Ising model on the stacked triangular lattice: how to share the energy among clusters

The infinite stacked triangular lattice consists of the integer points (x, y, z), with metric R² = x² + xy + y² + 2z². Each site has a spin σ = ±1, and H = Σ J σᵢσⱼ − Σ h σᵢ, counting each pair once, with couplings labelled by symmetry class.

class | R² | example | pairs per site
1 | 1 | (0,0,0) to (1,0,0) | 3
2 | 2 | (0,0,0) to (0,0,1) | 1
3 | 3 | (0,0,0) to (1,0,1), Δz = ±1 | 6

Bound the ground-state energy per site, E₀, for (J₁, J₂, J₃, h) = (6, 4, 4, 15), (5, −1, −1, 2) and (−8, 5, 2, 8).

With spatial averages M = ⟨σ⟩ and C = ⟨σᵢσⱼ⟩, the energy per site is E = 3J₁C₁ + J₂C₂ + 6J₃C₃ − hM. If a cluster's energy ε averages to E over its symmetry images, then E₀ ≥ min ε. Equal shares divide each coefficient by the number of such terms in the cluster. Optimized shares, from a linear program, move weight between terms that are congruent under the lattice's symmetries. Consistent marginals also allow differences of congruent products that are not in H, which average to zero too. Every bound is checked exactly on all states. The clusters need not be nested, and a site's letter also stands for its value.

sites | cluster | terms in M, C₁, C₂, C₃ | states up to symmetry
6 | a (0,0,0), b (1,0,0), c (0,1,0), d (0,0,1), e (1,0,1), f (0,1,1) | 6, 6, 3, 6 | 13
9 | a (0,0,−1), b (0,−1,0), c (1,−1,0), d (−1,0,0), e (0,0,0), f (1,0,0), g (−1,1,0), k (0,1,0), l (0,0,1) | 9, 12, 2, 12 | 78
10 | a (0,0,0), b (1,0,0), c (0,1,0), d (1,1,0), e (0,0,1), f (1,0,1), g (0,1,1), k (1,1,1), l (1,0,2), m (0,1,2) | 10, 11, 6, 16 | 360
14 | a (1,0,0), b (2,0,0), c (0,1,0), d (1,1,0), e (2,1,0), f (0,2,0), g (1,2,0), k (1,0,1), l (2,0,1), m (0,1,1), o (1,1,1), p (2,1,1), r (0,2,1), s (1,2,1) | 14, 24, 7, 24 | 904

The 6-site cluster can be checked by hand. The table below lists its states up to symmetry, with their sums of the terms in M, C₁, C₂, C₃, and their energies.
For (6, 4, 4, 15), equal shares for (M, C₁, C₂, C₃) are (−5/2, 3, 4/3, 4), which gives ε₁ ≥ −15.
For (5, −1, −1, 2), equal shares are (−1/3, 5/2, −1/3, −1), which gives ε₂ ≥ −22/3.
For (−8, 5, 2, 8), equal shares are (−4/3, −4, 5/3, 2), which gives ε₃ ≥ −41.

abcdef | sums of its terms | 6ε₁ | 6ε₂ | 3ε₃
++++++ | 6, 6, 3, 6 | 186 | 36 | −45
+++++− | 4, 2, 1, 2 | 32 | 8 | −23
++++−− | 2, 2, −1, −2 | −50 | 40 | −49
+++−−− | 0, 6, −3, −6 | −60 | 132 | −123
++−++− | 2, −2, 3, −2 | −90 | −28 | 19
++−+−+ | 2, −2, −1, 2 | −26 | −44 | 23
++−+−− | 0, −2, 1, −2 | −76 | −20 | 17
++−−−+ | 0, −2, −3, 2 | −12 | −36 | 21
++−−−− | −2, 2, −1, −2 | 10 | 48 | −33
+−−+−− | −2, −2, 3, −2 | −30 | −20 | 35
+−−−+− | −2, −2, −1, 2 | 34 | −36 | 39
+−−−−− | −4, 2, 1, 2 | 152 | 24 | 9
−−−−−− | −6, 6, 3, 6 | 366 | 60 | 3

For (6, 4, 4, 15), take σ = −1 only where x − y ≡ 0 mod 3 (3-site cell). Its moments (M, C₁, C₂, C₃) are (1/3, −1/3, 1, −1/3), so E₀ ≤ −15. The table gives a lowest state of each cluster under equal shares, and its lower bounds. Gaps, in brackets, are relative to the ordering energy (a uniformly random configuration’s energy minus this one’s), 15. Consistent marginals gain nothing over optimized shares on these clusters. An entry “same” repeats the bound to its left.

sites | lowest state | equal | optimized
6 | ++−++− | −15 | same
9 | −+++−+++− | −25 (67%) | −81/5 (8.0%)
10 | −++−−++−++ | −211/11 (28%) | −15
14 | +−−+++−+−−+++− | −134/7 (28%) | −15

So E₀ = −15. On 9 sites equal shares pick −+++−+++−, which, averaged over the cluster's symmetries, gives ⟨b⟩ = 1 but ⟨a⟩ = −1, although these are congruent.

For (5, −1, −1, 2), take σ = −1 only where x − y − z ≡ 0 mod 3 (3-site cell). Its moments are (1/3, −1/3, −1/3, 1/3), so E₀ ≤ −22/3. Gaps, in brackets, are relative to the ordering energy, 22/3. Consistent marginals gain nothing over optimized shares on these clusters.

sites | lowest state | equal | optimized
6 | ++−+−+ | −22/3 | same
9 | ++−−+++−+ | −55/6 (25%) | −22/3
10 | +−−+−++−+− | −1469/132 (52%) | −22/3
14 | +−−+++−−+++−−+ | −141/14 (37%) | −22/3

So E₀ = −22/3. On 9 sites equal shares pick ++−−+++−+, which gives ⟨be⟩ = 0 but ⟨bc⟩ = −1.

For (−8, 5, 2, 8), take σ = −1 only where z ≡ 0 mod 2 (2-site cell). Its moments are (0, 1, −1, −1), so E₀ ≤ −41. Gaps, in brackets, are relative to the ordering energy, 41. Consistent marginals gain nothing over optimized shares on these clusters.

sites | lowest state | equal | optimized
6 | +++−−− | −41 | same
9 | −+++++++− | −409/9 (11%) | −41
10 | ++++−−−−++ | −213/5 (3.9%) | −41
14 | +++++++−−−−−−− | −41 | same

So E₀ = −41. On 9 sites equal shares pick −+++++++−, which gives ⟨e⟩ = 1 but ⟨a⟩ = −1.

The linear programs for the two largest clusters took 0.3 s on 10 sites and 0.4 s on 14 sites.